Contact forces on a line: energy bounds for ABCD with masses 6 : 4 : 1 : 1

Particles on a continuous line, at zero total momentum, have H = Σpᵢ²/2mᵢ − Σgᵢⱼ δ(xᵢ − xⱼ), with ħ = 1, masses m_A = 6, m_B = 4, m_C = 1 and m_D = 1, and couplings g_AB = 3, g_AC = 0, g_AD = 2, g_BC = 1, g_BD = 1 and g_CD = 1. Bound the bottom E of the spectrum of ABCD, and test its stability.

Bounds given as decimals are rounded outwards (lower ones down, upper ones up), and decimal values of ε down. Percentages come from the printed numbers.

Pairs. If the kinetic energy is shared out as Σaᵢⱼpᵢⱼ², with pᵢⱼ conjugate to xᵢ − xⱼ, each attractive pair contributes at least −g²/4a. With μ the reduced mass, the naive a = 1/(6μ) drops the pairs' overall motion, and Hall and Post's a = (mᵢ + mⱼ)/(2μΣm) does not. Their optimized version also mixes spectators' momenta into each pᵢⱼ (particles are numbered alphabetically). Percentages are gaps to the best upper bound, relative to its size.
The attractive pairs AB, AD, BC, BD and CD get a = (5/72, 7/36, 5/24, 5/24, 1/3) and E ≥ −162/5 − 36/7 − 6/5 − 6/5 − 3/4 ≥ −40.70 (160%), or a = (25/144, 49/144, 25/96, 25/96, 1/6) and E ≥ −324/25 − 144/49 − 24/25 − 24/25 − 3/2 ≥ −19.32 (23%). With p₁₂ = (p₁ − p₂)/2 + (1/15)p₃ + (7/60)p₄, p₁₄ = (p₁ − p₄)/2 + (100/223)p₂ + (137/446)p₃, p₂₃ = (p₂ − p₃)/2 + (161/339)p₁ + (581/1356)p₄, p₂₄ = (p₂ − p₄)/2 + (193/460)p₁ + (133/460)p₃ and p₃₄ = (p₃ − p₄)/2 − (451/1622)p₁ − (224/811)p₂, the shares can be a = (0.2058, 0.3721, 0.3305, 0.1926, 0.3516), rounded down, and E ≥ −16.39 (4.6%).

Orderings. Cut space into the orderings of the particles, and split each contact's g into shares y and y′ for the two orderings that meet there. In one ordering, give the particles numbers u that step up by y from left to right. Completing the squares |∂ᵢΨ + 2mᵢuᵢΨ|², with Σmu shifted to 0, absorbs those shares and leaves the energy ε = −2[Σmu² − (Σmu)²/Σm], so E ≥ min ε. One choice is y = g/2. Another is Barta's, 2mᵢuᵢ = −∂ᵢ ln ψ for ψ = exp(−Σκᵢⱼ|xᵢ − xⱼ|) with κ = μg, and then ε is ψ's local energy. Mirror images are counted together.
Here κ = 36/5 (AB), 0 (AC), 12/7 (AD), 4/5 (BC), 4/5 (BD) and 1/2 (CD).
ordering | ε for y = g/2 | 2mu from ψ | its ε
ABCD | −161/8 | −312/35, 28/5, 3/10, 211/70 | −15.13
ABDC | −161/8 | −312/35, 28/5, 141/70, 13/10 | −13.42
ACBD | −5/2 | −312/35, −13/10, 36/5, 211/70 | −18.49
ACDB | −41/8 | −312/35, −13/10, 99/70, 44/5 | −18.15
ADBC | −29/2 | −312/35, 29/70, 36/5, 13/10 | −14.04
ADCB | −161/8 | −312/35, 29/70, −3/10, 44/5 | −16.44
BACD | −323/24 | −44/5, 192/35, 3/10, 211/70 | −16.78
BADC | −539/24 | −44/5, 192/35, 141/70, 13/10 | −15.07
BCAD | −23/6 | −44/5, 3/10, 192/35, 211/70 | −16.78
BDAC | −71/6 | −44/5, −99/70, 312/35, 13/10 | −18.15
CABD | −46/3 | −13/10, −312/35, 36/5, 211/70 | −18.49
CBAD | −119/6 | −13/10, −36/5, 192/35, 211/70 | −14.38
Halving is limited by BADC, where u = (0, 3/2, 5/2, 3) and E ≥ −2[115/4 − (29/2)²/12] = −539/24 (43%). Barta's choice is limited by ACBD, and gives E ≥ −18.49 (18%).

Best shares. Maximizing min ε, with y + y′ ≥ g at each contact, is a convex problem, whose solution is rounded here. The last column compares its multipliers with the orderings' probabilities in the best one-term trial state, each rounded so that they add up to 1.
ordering | y | ε | probability
ABCD | 1.49, −0.457, 1.205 | −15.72 | 0.077 / 0.075
ABDC | 1.507, 0.393, −0.205 | −15.71 | 0.127 / 0.145
ACBD | 0.049, 1.457, 0.573 | −15.72 | 0.028 / 0.027
ACDB | 0.019, 1.268, 0.427 | −15.72 | 0.010 / 0.009
ADBC | 1.099, 0.607, −0.1 | −15.73 | 0.057 / 0.059
ADCB | 0.971, −0.268, 1.1 | −15.73 | 0.011 / 0.010
BACD | 1.51, −0.282, 1.287 | −15.71 | 0.084 / 0.079
BADC | 1.493, 0.763, −0.287 | −15.72 | 0.139 / 0.153
BCAD | 1.22, 0.282, 1.029 | −15.72 | 0.033 / 0.032
BDAC | 0.484, 1.237, −0.019 | −15.72 | 0.060 / 0.056
CABD | −0.049, 1.522, 0.516 | −15.71 | 0.184 / 0.167
CBAD | −0.22, 1.478, 0.901 | −15.72 | 0.190 / 0.188
So E ≥ −15.73, and with six decimals in y, E ≥ −15.711 (0.22%, 0.1 s).

Upper bounds. The state exp(−Σ c × gap between neighbours) is continuous if each rate c depends only on the two groups that the gap separates, and an ordering then has weight Π1/c, as does its mirror image.
Barta's ψ has c = 312/35 (A|BCD), 44/5 (B|ACD), 13/10 (C|ABD), 211/70 (D|ABC), 116/35 (AB|CD), 143/14 (AC|BD) and 17/2 (AD|BC), and the weighted mean of its unrounded ε gives E ≤ −15.59. Rates (9.2, 8.7, 1.5, 2.9, 3.6, 9.9, 8.8) give −15.650, and a sum of six such terms gives −15.676 (6.2 s).

Result. The same method bounds the fragments, whose energies are the break-up thresholds. For the whole cluster, −15.711 ≤ E ≤ −15.676. The thresholds obey E(ABD) ≥ −14.362, E(ABC) ≥ −11.253, E(CD) + E(AB) ≥ −11.050 and E(BC) + E(AD) ≥ −2.115, and the rest are no lower than the last, so ABCD is stable by at least 1.3.